Lowest level of a dodecomino with free and repulsive walls

· · A B ·
· C D E F
G H I J ·
K L · · ·

In the union of these 12 unit squares, a particle has the energy ∫|∇ψ|² + ∮αψ², so that ∂ψ/∂n + αψ = 0 on the boundary. Here α = 0.5 along the left of A; and α = 0 (free, or Neumann) on every other wall. Bound the lowest eigenvalue λ, in the continuum. Then bound the probabilities of some well-occupied squares.

Bounds, including those on probabilities, are rounded outwards (lower ones down, upper ones up). Gaps and the probabilities' ranges come from the printed bounds.

A constant ψ gives λ ≤ (0.5×1)/12 = 1/24. Along a straight run of squares, the energy per unit probability is at least the lowest level of an interval with the same length and end coefficients.

direction | runs | length | α at the ends | level ≥
along x | AB | 2 | 0, 0.5 | 0.1850
along x | CDEF, GHIJ | 4 | 0, 0 | 0
along x | KL | 2 | 0, 0 | 0
along y | ADI, BEJ, CHL | 3 | 0, 0 | 0
along y | F | 1 | 0, 0 | 0
along y | GK | 2 | 0, 0 | 0

No square's two runs are cheaper than C's, so slicing gives only λ ≥ 0.

From above, try a piecewise bilinear ψ with these corner values:

 ·  · 11 16 16  ·
 · 17 15 16 17 17
19 18 17 17 17 17
19 19 18 18 18  ·
19 19 19  ·  ·  ·

Summed over A to L, ∫|∇ψ|² = (94 + 4 + 28 + 16 + 4 + 0 + 4 + 12 + 6 + 6 + 0 + 4)/6 = 89/3 and ∫ψ² = (7612 + 9508 + 10114 + 9514 + 10102 + 10404 + 12658 + 11670 + 11028 + 11028 + 12996 + 12658)/36 = 32323/9. The integral of ψ² is 511/3 where α = 0.5. So λ ≤ 2067/64646 ≤ 0.03198.

Hersch's method gives each shared edge its own number p, and adds p∫ψ² over that edge to the energy on one side and −p∫ψ² on the other, which changes nothing in total. Each square then separates into intervals with these Robin coefficients at their ends (α at walls), and λ is at least the lowest square's level. The table gives each interval's two coefficients and its ground state, with rounded constants and coordinates measured within the square, and adds up the exact levels, each rounded down.

square | x ends: ground state | y ends: ground state | level ≥
A | (0.5, −0.103): cos(0.552x − 0.74) | (−0.254, 0): cosh(0.526(1−y)) | 0.3043 − 0.2771 = 0.0272
B | (0.103, 0): cos(0.316(1−x)) | (−0.07, 0): cosh(0.268(1−y)) | 0.0995 − 0.0717 = 0.0278
C | (0, 0.104): cos(0.317x) | (−0.071, 0): cosh(0.270(1−y)) | 0.1004 − 0.0728 = 0.0276
D | (−0.104, −0.037): cosh(0.379(1−x) − 0.098) | (−0.057, 0.254): cos(0.414y + 0.14) | −0.1439 + 0.1711 = 0.0272
E | (0.037, −0.028): cos(0.0891x − 0.39) | (−0.047, 0.07): cos(0.140y + 0.32) | 0.0079 + 0.0195 = 0.0274
F | (0.028, 0): cos(0.167(1−x)) | (0, 0): 1 | 0.0277
G | (0, 0.043): cos(0.206x) | (−0.015, 0): cosh(0.123(1−y)) | 0.0423 − 0.0151 = 0.0272
H | (−0.043, 0.046): cos(0.0320x + 0.93) | (−0.041, 0.071): cos(0.164y + 0.25) | 0.0010 + 0.0268 = 0.0278
I | (−0.046, 0.019): cosh(0.168(1−x) + 0.11) | (0, 0.057): cos(0.237y) | −0.0282 + 0.0559 = 0.0277
J | (−0.019, 0): cosh(0.138(1−x)) | (0, 0.047): cos(0.215y) | −0.0192 + 0.0462 = 0.0270
K | (0, 0.013): cos(0.114x) | (0, 0.015): cos(0.122y) | 0.0129 + 0.0149 = 0.0278
L | (−0.013, 0): cosh(0.114(1−x)) | (0, 0.041): cos(0.201y) | −0.0131 + 0.0404 = 0.0273

Hence λ ≥ 0.0270, set by J. Subdividing tightens this. Each row below uses the optimal p on its grid for the lower bound, and Rayleigh–Ritz with piecewise biquadratic functions for the upper one. Graded parts grow as 1:3:5:… from both ends.

parts per side | numbers p | functions | lower | upper | gap/upper | time
1 | 15 | 67 | 0.0275 | 0.0296 | 7.1% | 9 ms
2 equal | 78 | 229 | 0.02846 | 0.02930 | 2.9% | 20 ms
4 graded | 348 | 841 | 0.02893 | 0.02918 | 0.86% | 40 ms
8 graded | 1464 | 3217 | 0.029084 | 0.029148 | 0.22% | 0.1 s
16 graded | 6000 | 12577 | 0.029127 | 0.029144 | 0.058% | 0.6 s

Add a potential ±v where the ground state has probability P. As a trial state it gives λ(±v) ≤ λ ± vP, so with λ ≤ 0.029144, Hersch's lower bounds on λ(+v) and λ(−v) confine P.

place | v | λ(+v) ≥ | λ(−v) ≥ | proved range of P | best trial state
K | 0.02 | 0.031117 | 0.027052 | 9.8% to 10.5% | 10.2%
L | 0.02 | 0.031077 | 0.027106 | 9.6% to 10.2% | 9.9%
G | 0.02 | 0.031068 | 0.027114 | 9.6% to 10.2% | 9.9%
H | 0.05 | 0.033684 | 0.024435 | 9.0% to 9.5% | 9.2%